Five strictly correlated electrons in a row of three model atoms

On a continuous line, the density ρ is a sum of normalized peaks, with weights 0.9 for exp(−2|x|), 2.1 for exp(−|x − 4|) and 2 for exp(−3|x − 10|). Pairs at distance d repel with w = 1/d. V is the least mean repulsion of any plan, a joint distribution of the five positions with density ρ.

Bounds on the repulsion are rounded outwards (lower ones down, upper ones up), but the terms of a sum to the nearest. Gaps come from the printed numbers.

Let N(x) be the mean number to the left of x. For falling, convex w, Seidl's plan is optimal (Colombo, De Pascale and Di Marino): draw t uniformly from (0, 1), and put the electrons where N(x) = t, t + 1, t + 2, t + 3 and t + 4. It keeps the count in every interval as steady as whole numbers allow. Here the electrons' territories meet at x = 1.77, 4.05, 8.51 and 10.00.

To bound its energy, cut t into K equal slices. Since w is convex, a pair's mean repulsion in a slice is at least w at its mean distance (Jensen), and at most the chord of w there, drawn across all distances that the positions' ranges allow (w at the least, if they are unbounded). For K = 5, with the chords from unrounded positions:
t | ranges of the positions | mean positions | repulsion ≥ | ≤
0 to 0.2 | −∞ to −0.44, 1.77 to 2.75, 4.05 to 4.27, 8.51 to 9.47, 10.00 to 10.08 | −0.969, 2.328, 4.156, 9.185, 10.037 | 0.303 + 0.195 + 0.098 + 0.091 + 0.547 + 0.146 + 0.130 + 0.199 + 0.170 + 1.174 ≥ 3.05 | 3.64
0.2 to 0.4 | −0.44 to −0.08, 2.75 to 3.26, 4.27 to 4.56, 9.47 to 9.70, 10.08 to 10.17 | −0.239, 3.027, 4.409, 9.597, 10.121 | 0.306 + 0.215 + 0.102 + 0.097 + 0.724 + 0.152 + 0.141 + 0.193 + 0.175 + 1.908 ≥ 4.01 | 4.27
0.4 to 0.6 | −0.08 to 0.17, 3.26 to 3.60, 4.56 to 4.97, 9.70 to 9.83, 10.17 to 10.31 | 0.038, 3.437, 4.749, 9.769, 10.235 | 0.294 + 0.212 + 0.103 + 0.098 + 0.762 + 0.158 + 0.147 + 0.199 + 0.182 + 2.146 ≥ 4.30 | 4.56
0.6 to 0.8 | 0.17 to 0.60, 3.60 to 3.85, 4.97 to 5.66, 9.83 to 9.93, 10.31 to 10.54 | 0.36, 3.73, 5.27, 9.88, 10.41 | 0.297 + 0.204 + 0.105 + 0.100 + 0.649 + 0.163 + 0.150 + 0.217 + 0.195 + 1.887 ≥ 3.96 | 4.23
0.8 to 1 | 0.60 to 1.77, 3.85 to 4.05, 5.66 to 8.51, 9.93 to 10.00, 10.54 to ∞ | 1.10, 3.95, 6.58, 9.97, 10.88 | 0.351 + 0.182 + 0.113 + 0.102 + 0.380 + 0.166 + 0.144 + 0.295 + 0.233 + 1.099 ≥ 3.06 | 4.36

Averaging over the slices, with the last upper bound standing for V in gap/V:
K | V ≥ | V ≤ | gap/V | time
1 | 3.51 | no bound | – | 0.01 s
2 | 3.52 | 6.84 | 89% | 0.02 s
5 | 3.676 | 4.212 | 14% | 0.04 s
20 | 3.726 | 3.774 | 1.3% | 0.1 s
100 | 3.7317 | 3.7353 | 0.096% | 0.6 s
500 | 3.73213 | 3.73254 | 0.011% | 3 s

The dual certificate is the Kantorovich potential u, whose slope at x is the leftward force from the other electrons when one is at x. With u(−∞) = 0, uncertified and from unrounded positions:
x | ρ | N(x) | the others | u′ | u
−2 | 0.019 | 0.011 | 1.8, 4.1, 8.7, 10.0 | 0.11 | 0.61
−1 | 0.13 | 0.068 | 2.2, 4.1, 9.1, 10.0 | 0.15 | 0.74
0 | 0.92 | 0.469 | 3.4, 4.7, 9.8, 10.2 | 0.15 | 0.90
1 | 0.17 | 0.891 | 3.9, 6.3, 10.0, 10.7 | 0.17 | 1.06
2 | 0.16 | 1.034 | −1.4, 4.1, 8.9, 10.0 | 0.18 | 1.25
3 | 0.39 | 1.285 | −0.3, 4.4, 9.6, 10.1 | 0.47 | 1.55
4 | 1.1 | 1.950 | 1.4, 7.0, 10.0, 11.0 | 0.01 | 1.99
5 | 0.39 | 2.614 | 0.2, 3.6, 9.8, 10.3 | −0.49 | 1.54
6 | 0.14 | 2.858 | 0.8, 3.9, 9.9, 10.7 | −0.16 | 1.23
7 | 0.053 | 2.948 | 1.4, 4.0, 10.0, 11.0 | 0.03 | 1.17
8 | 0.027 | 2.983 | 1.6, 4.0, 10.0, 11.4 | 0.25 | 1.30
9 | 0.16 | 3.043 | −1.2, 2.1, 4.1, 10.0 | 0.90 | 1.77
10 | 3.0 | 3.997 | 1.8, 4.0, 8.5, 12.0 | −0.22 | 4.37
11 | 0.15 | 4.949 | 1.4, 4.0, 7.0, 10.0 | −1.06 | 1.62

Moving the peaks, with their shapes fixed (K = 200):
centres | V ≥ | V ≤
0, 2, 5 | 5.3436 | 5.3457
0, 3, 7.5 | 4.2604 | 4.2622
0, 6, 15 | 3.2394 | 3.2409
0, 8, 20 | 3.0069 | 3.0085